First stop band for sound in a laminate of three layers

Longitudinal waves cross an infinite laminate of period 1, obeying −(p u′)′ = λ w u with λ = (2πν)². Its layers have thicknesses d = 0.3, 0.6 and 0.1, moduli p = 1, 10 and 10, and densities w = 12, 5 and 3. Bound the frequencies ν₁ and ν₂ at the edges of the first gap.

Bounds are rounded outwards (lower ones down, upper ones up). Percentages come from the printed numbers, and those after “at least” are rounded down.

The edges are the two lowest antiperiodic eigenvalues λⱼ = 1/xⱼ, and by Hadamard's theorem the period's transfer matrix has (2 + tr T)/4 = Π(1 − λxⱼ). A layer with r = d/p, m = wd and φ² = λrm multiplies (u, pu′) by [[cos φ, r sin φ/φ], [−λm sin φ/φ, cos φ]]. The running product T is a power series with exact rational coefficients, shown here cut short and rounded:

through layer | r | m | T₁₁ | T₁₂ | T₂₁ | T₂₂
1 | 0.3 | 3.6 | 1 − 0.54λ + 0.0486λ² | 0.3 − 0.054λ | −3.6λ + 0.648λ² | 1 − 0.54λ + 0.0486λ²
2 | 0.06 | 3 | 1 − 0.846λ + 0.14391λ² | 0.36 − 0.1152λ | −6.6λ + 2.682λ² | 1 − 1.53λ + 0.28755λ²
3 | 0.01 | 0.3 | 1 − 0.9135λ + 0.17203λ² | 0.37 − 0.131045λ | −6.9λ + 2.9459λ² | 1 − 1.6395λ + 0.32446λ²

The full, unrounded product has
(2 + tr T)/4 ≈ 1 − 0.63825 λ + 0.124123 λ² − 0.00953370 λ³ + 0.000391622 λ⁴ − 1.00096×10⁻⁵ λ⁵ + …

The xⱼ are the Green's operator's eigenvalues, all positive, and Newton's identities give its traces sₙ = Σ xⱼⁿ:
s₁ = Σr Σm/4 = 0.37×6.9/4 = 0.63825
s₂ ≈ 0.63825 s₁ − 0.124123 × 2 ≈ 0.159117
s₃ ≈ 0.63825 s₂ − 0.124123 s₁ + 0.00953370 × 3 ≈ 0.0509360
s₄ ≈ 0.63825 s₃ − 0.124123 s₂ + 0.00953370 s₁ − 0.000391622 × 4 ≈ 0.0172782
s₅ ≈ 0.63825 s₄ − 0.124123 s₃ + 0.00953370 s₂ − 0.000391622 s₁ + 1.00096×10⁻⁵ × 5 ≈ 0.00602255

Since x₁ ≤ s₁, ν₁ ≥ 0.199 (Lyapunov, Krein). The ratio sₙ/sₙ₋₁ bounds x₁ from below, being a weighted mean of the xⱼ. Likewise the roots of (s₃ − xs₂)(s₅ − xs₄) = (s₄ − xs₃)² are Ritz values, and bound x₁ and x₂ from below. From these s₂ to s₅, x² − 0.50529x + 0.053162 ≈ 0, so x₁ ≥ 0.35592 and x₂ ≥ 0.149. Each leaves less of s₅ for the other: x₁⁵ + x₂⁵ ≤ s₅, with x₂ ≤ x₁, gives x₁ ≤ 0.35884 and x₂ ≤ 0.199. The exact traces confirm all four. Without rounding, in terms of ν = 1/(2π√x), and ending at other traces, against a true gap of about 0.11825 (uncertified, from the roots of 2 + tr T):

last trace | ν₁ | ν₂ | share of the gap proved
1 | ≥ 0.199 | ≥ 0.281 | none
2 | [0.251, 0.319] | ≥ 0.299 | none
3 | [0.261, 0.282] | ≥ 0.310 | 23.7%
4 | [0.2643, 0.2715] | [0.325, 0.637] | 45.2%
5 | [0.2656, 0.2668] | [0.356, 0.412] | 75.4%
6 | [0.265997, 0.266086] | [0.3780, 0.3881] | 94.6%
7 | [0.2660251, 0.2660315] | [0.3832, 0.3849] | 99.1%
8 | [0.2660271, 0.2660276] | [0.38412, 0.38436] | 99.9%
9 | [0.2660272, 0.2660274] | [0.384252, 0.384289] | 99.98%

Nine traces take 30 ms and forbid 0.2660274 < ν < 0.384252, a band 36% as wide as its central frequency. By their upper bounds, the two edges supply at least 56% and 26% of s₁, and 90% and 9.9% of s₃. The travel time is Σ√(rm) ≈ 1.04 + 0.424 + 0.0548, so Bragg's condition gives ν ≈ 0.329, inside the gap.